The one-dimensional soft-Coulomb model of [Li–He–H–H]³⁺

Four electrons on a continuous line repel by w(r) = 1/√(r² + 0.5625), in atomic units. Fixed nuclei of charges 3, 2, 1 and 1 at x = −3, −1, 1 and 3 attract each with v(x) = −3/√((x + 3)² + 0.5625) − 2/√((x + 1)² + 0.5625) − 1/√((x − 1)² + 0.5625) − 1/√((x − 3)² + 0.5625). E is the lowest singlet, and E′ the lowest triplet. Nuclear repulsion is not included.

Bounds, including those on v, orbital energies and Onsager's cost, are rounded outwards (lower ones down, upper ones up). Gaps and the percentage recovered come from the printed numbers.

Cutting the line at ±10 with Neumann conditions can only lower E, and v ≥ −0.816 outside. With one, two, three or four electrons out there, their repulsion dropped and the rest bounded as below, the energy is at least −11.073 − 0.816 = −11.889, −8.333 − 2 × 0.816 = −9.965, −4.588 − 3 × 0.816 = −7.036 or −4 × 0.816 = −3.264. So a lower bound for |x| < 10 holds on the whole line, up to −11.889.

At the nuclei, v(−3) = −4 − 2/√4.5625 − 1/√16.5625 − 1/√36.5625 = −5.347, v(−1) = −3/√4.5625 − 8/3 − 1/√4.5625 − 1/√16.5625 = −4.785, v(1) = −3/√16.5625 − 2/√4.5625 − 4/3 − 1/√4.5625 = −3.475 and v(3) = −3/√36.5625 − 2/√16.5625 − 1/√4.5625 − 4/3 = −2.789. Inside the cuts, orbitals 1 to 4 have energies of at least −4.588, −3.917, −3.115, −2.647. Dropping w gives E ≥ −2 × 4.588 − 2 × 3.917 = −17.010.

Onsager: w is positive definite, so the four electrons with countercharges 1.6, 1.3, 0.7 and 0.2 at −3, −1, 1 and 3 have energy ≥ 0, self-terms included. In place of their repulsion, v becomes −1.4/√((x + 3)² + 0.5625) − 0.7/√((x + 1)² + 0.5625) − 0.3/√((x − 1)² + 0.5625) − 0.8/√((x − 3)² + 0.5625), at a cost of ½(4 + 1.6² + 1.3² + 0.7² + 0.2²)w(0) + 3.13w(2) + 1.38w(4) + 0.32w(6) ≤ 7.711. The new levels inside the cuts give E ≥ −2 × 1.897 − 2 × 1.433 − 7.711 = −14.371, recovering 69% of w's effect (about 3.82).

A preliminary trial state gives E ≤ −13.18. Bazley's inequality w ≥ P[P(w + c)⁻¹P]⁻¹P − c holds for any projection P and shift c > 0. If P keeps the orbital products with energy under the cutoff −13.18 + 6c, all others stay at or above −13.18, and a finite matrix gives the bound. Projected singly, the pairs in the orbitals (1,1,2,2), even or odd under exchange, would trade means for harmonic means:
pair | number | ⟨w⟩ | 1/⟨1/(w + 0.1)⟩ − 0.1
(1,1) even | 1 | 0.913 | 0.806
(1,2) odd | 3 | 0.710 − 0.171 ≈ 0.539 | 0.485
(1,2) even | 1 | 0.710 + 0.171 ≈ 0.881 | 0.748
(2,2) even | 1 | 0.763 | 0.600
First order is about −17.010 + 0.913 + 3 × 0.539 + 0.881 + 0.763 ≈ −12.836. The cutoff −12.58 keeps 74 singlets and gives −13.221. The best trial state's main configurations in the first eight orbitals have these uncertified weights.
orbitals | energy | in that matrix's lowest state | in the best trial state
(1,1,2,2) | −2 × 4.588 − 2 × 3.917 = −17.010 | 0.5817 | 0.5726
(1,1,2,3) | −2 × 4.588 − 3.917 − 3.115 = −16.208 | 0.2440 | 0.2484
(1,1,2,4) | −2 × 4.588 − 3.917 − 2.647 = −15.740 | 0.1200 | 0.1221
(1,2,2,3) | −4.588 − 2 × 3.917 − 3.115 = −15.537 | 0.0370 | 0.0360
(1,2,3,3) | −4.588 − 3.917 − 2 × 3.115 = −14.735 | 0.0030 | 0.0035
(1,2,3,4) | −4.588 − 3.917 − 3.115 − 2.647 = −14.267 | 0.0024 | 0.0024
(1,1,3,4) | −2 × 4.588 − 3.115 − 2.647 = −14.938 | 0.0019 | 0.0022
all others | – | 0.0100 | 0.0128

Rayleigh–Ritz with walls at ±10 gives upper bounds, and gaps are relative to w's effect, 3.82.
c | cutoff | Neumann states | lower | upper | gap | time
0.1 | −12.58 | 74 | −13.221 | −13.187 | 0.89% | 60 ms
0.3 | −11.38 | 193 | −13.205 | −13.190 | 0.39% | 90 ms
0.7 | −8.98 | 826 | −13.1957 | −13.1915 | 0.11% | 0.40 s
With fewer states, Neumann cuts at ±4 give −13.529 inside but only −15.267 outside, and walls there give −12.783. Neumann cuts at ±6 give −13.200 inside and −12.692 outside, and walls there give −13.190. Altogether −13.1957 ≤ E ≤ −13.1915.

The same method encloses the other state.
state | bound without w (inside the cuts) | main orbitals and weight | lower | upper | minus E
lowest triplet | −16.208 | (1,1,2,3), 55% | −12.9774 | −12.9734 | [0.2141, 0.2223]

Moving the four nuclei gives:
spacings | nuclear repulsion | that plus E | E′ − E
1, 1, 1 | 9w(1) + 5w(2) + 3w(3) = 10.5110 | [−6.0147, −6.0083] | [0.5853, 0.5982]
1.5, 1.5, 1.5 | 9w(1.5) + 5w(3) + 3w(4.5) = 7.6411 | [−6.9557, −6.9509] | [0.3258, 0.3394]
2, 2, 2 | 9w(2) + 5w(4) + 3w(6) = 5.93821 | [−7.2575, −7.2532] | [0.2141, 0.2223]
2.5, 2.5, 2.5 | 9w(2.5) + 5w(5) + 3w(7.5) = 4.8351 | [−7.3749, −7.3676] | [0.1557, 0.1780]
3.5, 3.5, 3.5 | 9w(3.5) + 5w(7) + 3w(10.5) = 3.5096 | [−7.478, −7.461] | [0.111, 0.144]
The total falls at each step outwards.